Boundary terms in a cluster bound for the extended Hubbard model on the zigzag ladder at n = 1

Spin-½ electrons move on an infinite one-dimensional lattice. The bonds are of two types:
  α (first neighbours): j–(j+1), with t = 1, V = 1.5
  β (second neighbours): j–(j+2), with t = −0.5, V = 0.75
Each site has four bonds.

  H = Σ_bonds [−t T_ij + V q_i q_j] + Σ_sites (U/2) q_i²,

with T_ij = Σ_σ (c†_iσ c_jσ + h.c.) and q_i = n_i − 1. Here U = 5. There is n = 1 electron per site, and e is the ground-state energy per site.

Take 6 consecutive sites, numbered 1 to 6. Which equalities between the means of equivalent operators raise its lower bound on e most, starting from equal weights?

Bounds are rounded outwards (lower ones down, upper ones up). Gaps and percentages come from the printed numbers.

Averaging a ground state over the lattice's symmetries keeps its energy and gives equivalent terms equal means. So if a cluster operator h has the same total coefficient, for each type of term, as one cell of H − μ Σ q_i, then e = ⟨h⟩, which is at least the lowest level λ of h over all sectors of particle number and Sᶻ. Each bound has its own best μ, and a cluster's means refer to a mixture of the lowest states of h with the right density. The cluster has the bonds α 12 23 34 45 56, β 13 24 35 46. Equal weights give
  h = −0.2(T_12 + T_23 + T_34 + T_45 + T_56) + 0.125(T_13 + T_24 + T_35 + T_46) + (5/12)(q_1² + q_2² + q_3² + q_4² + q_5² + q_6²) + 0.3(q_1 q_2 + q_2 q_3 + q_3 q_4 + q_4 q_5 + q_5 q_6) + 0.1875(q_1 q_3 + q_2 q_4 + q_3 q_5 + q_4 q_6) − μ[(1/6)(q_1 + q_2 + q_3 + q_4 + q_5 + q_6)],
and e ≥ −0.7900 at μ ≈ 0.00. The largest sector has 400 states. Some of the means that should agree are (uncertified)
  q_1² 0.217, q_2² 0.279, q_3² 0.265;
  T_12 1.502, T_23 0.774, T_34 1.374;
  q_1 q_2 −0.191, q_2 q_3 −0.072, q_3 q_4 −0.157;
  T_13 −0.035, T_24 −0.054;
  q_1 −0.049, q_2 0.044, q_3 0.005.

Upper bounds come from trial states. Uncorrelated sites, filled at random so as to minimize just the on-site terms, have energy 0. A Hartree–Fock state in a doubled cell (local spins up to 0.36, hardly any net spin) gives e ≤ −0.5176. Matrix-product states of bond dimension 16, 40 and 100 give e ≤ −0.6171, −0.6188 and −0.6191. A gap is the distance from a lower bound to −0.6191, relative to the energy 0.6191 gained over the uncorrelated sites.

If operators F and G are equivalent in the lattice, a multiple of F − G may be added to h, and the best one forces ⟨F⟩ = ⟨G⟩. Below, operators are averaged over the permutations generated by (1 6)(2 5)(3 4). We write S_i for the spin at i, X_ij = Σ_σ (c†_iσ c_jσ + h.c.)(n_i,−σ − ½), Y_ij = Σ_σ (c†_iσ c_jσ + h.c.)(n_i,−σ − n_j,−σ)² and S_ij = ½ c†_i σ c_j + h.c. (σ being the Pauli matrices). For the five types of operator whose means disagree most, among simple ones on up to three orbitals, imposing just the most violated relation gives
  Y_12 − Y_23, with mean 0.834: e ≥ −0.7646;
  T_12 − T_23, with mean 0.728: e ≥ −0.7676;
  S_2·S_3 − S_1·S_2, with mean 0.360: e ≥ −0.7636;
  T_25 − T_14, with mean 0.329: e ≥ −0.7809;
  q_2² T_56 − q_1² T_45, with mean 0.252: e ≥ −0.7460.
Each step below makes such trials and keeps the best, reoptimizing all coefficients.
step | F | G | ⟨F⟩, ⟨G⟩ before | both after | lower bound | its rise as a share of the starting gap
1 | q_2² T_56 | q_1² T_45 | 0.418, 0.166 | 0.224 | −0.7460 | 26%
2 | S_2·S_3 | S_1·S_2 | −0.226, −0.443 | −0.326 | −0.7396 | 3.7%
3 | X_21 | X_12 | 0.103, −0.147 | −0.012 | −0.7286 | 6.4%
4 | S_2·S_5 | S_1·S_4 | −0.043, −0.211 | −0.131 | −0.7212 | 4.3%
5 | q_3² | q_1² | 0.272, 0.166 | 0.221 | −0.7079 | 7.8%
6 | Y_12 | Y_34 | 1.056, 0.812 | 1.022 | −0.6883 | 11%
7 | T_12 | T_23 | 1.179, 0.943 | 1.088 | −0.6722 | 9.4%
8 | q_3 | q_1 | 0.031, −0.046 | −0.004 | −0.6658 | 3.7%
9 | X_14 | X_36 | 0.006, −0.044 | −0.024 | −0.6647 | 0.6%
10 | S_3·S_12 | S_3·S_45 | 0.026, −0.013 | −0.005 | −0.6635 | 0.7%
11 | T_23 | T_34 | 1.096, 1.070 | 1.084 | −0.6626 | 0.5%
12 | q_2 T_35 | q_3 T_46 | 0.092, 0.076 | 0.081 | −0.6622 | 0.2%

Steps 1, 2, 3, 4, 6, 9, 10 and 12 bring in operators that h did not contain. Rounded to three decimals, the final certificate, at μ = −0.671, adds to h
  0.004(q_2² T_56 − q_1² T_45) − 0.045(S_2·S_3 − S_1·S_2) + 0.022(X_21 − X_12) − 0.033(S_2·S_5 − S_1·S_4) + 0.766(q_3² − q_1²) + 0.111(Y_12 − Y_34) + 0.209(T_12 − T_23) + 0.192(q_3 − q_1) + 0.044(X_14 − X_36) + 0.093(S_3·S_12 − S_3·S_45) + 0.067(T_23 − T_34) + 0.048(q_2 T_35 − q_3 T_46).
With 0, 1, 2, … electrons the lowest levels are about 4.08, 2.20, 0.78, 0.02, −0.60, −0.658, −0.662, −0.662, −0.59, 0.09, 0.99, 3.00, 5.42. The proved minimum gives e ≥ −0.6622.

Optimizing the weights of H's terms imposes 10 relations and gives −0.6623. Whole families, with P_ij = c†_i↑ c†_i↓ c_j↓ c_j↑ + h.c. and R_kij = c†_k↑ c†_k↓ (c_i↓ c_j↑ + c_j↓ c_i↑) + h.c., add to that:
family | more relations | lower bound | share of that gap closed
+ S_k·S_ij | 14 | −0.6605 | 4.2%
+ R_kij | 14 | −0.6607 | 3.7%
+ X_ij | 10 | −0.6609 | 3.2%
+ q_k² T_ij | 14 | −0.6610 | 3.0%
+ q_k T_ij | 14 | −0.6610 | 3.0%
+ q_k S_i·S_j | 14 | −0.6611 | 2.8%
+ q_k² S_i·S_j | 14 | −0.6614 | 2.1%
+ q_i q_j² | 10 | −0.6618 | 1.2%
+ S_i·S_j | 4 | −0.6618 | 1.2%
+ Y_ij | 4 | −0.6621 | 0.5%
+ q_i² q_j² | 4 | −0.6621 | 0.5%
+ q_k q_i q_j | 4 | −0.6622 | 0.2%
+ P_ij | 4 | −0.6622 | 0.2%
+ the families on up to two orbitals together | 38 | −0.6603 | 4.6%
+ the families on up to three orbitals together | 126 | −0.6600 | 5.3%
The first eight families' largest mismatches at the optimized weights are S_3·S_26 0.188 against S_2·S_15 0.154; R_356 0.005 against R_134 −0.011; X_25 −0.011 against X_36 −0.039; q_3² T_46 0.012 against q_1² T_24 −0.003; q_2 T_46 −0.009 against q_1 T_35 −0.024; q_3 S_5·S_6 0.003 against q_2 S_4·S_5 −0.004; q_1² S_3·S_4 −0.069 against q_3² S_5·S_6 −0.076; q_2 q_5² −0.001 against q_1 q_4² −0.007.
The families T_ij and q_i q_j, with two relations in all, gain next to nothing alone and have no row. The last row took 7 s from a warm start, and the twelve chosen relations reach 98% of its gain over their starting point.

The gap 0.0409 of the best bound splits among the terms of H by the difference of their uncertified means:
term | coefficient per site | mean in the bound | in the best trial state | part of the gap
q_i² | 2.5 | 0.2420 | 0.2151 | −0.067
T_ij on α bonds | −1 | 1.0870 | 0.9946 | 0.092
q_i q_j on α bonds | 1.5 | −0.1090 | −0.0968 | 0.018
T_ij on β bonds | 0.5 | −0.0128 | −0.0211 | −0.004
q_i q_j on β bonds | 0.75 | −0.0107 | −0.0086 | 0.002

Result: −0.6600 ≤ e ≤ −0.6191, a gap of 6.6%. The lower bound comes from adding the families on up to three orbitals together, by a separate certificate that is not shown. The best mean-field energy found, −0.5176, is too high by 0.1015 to 0.1424.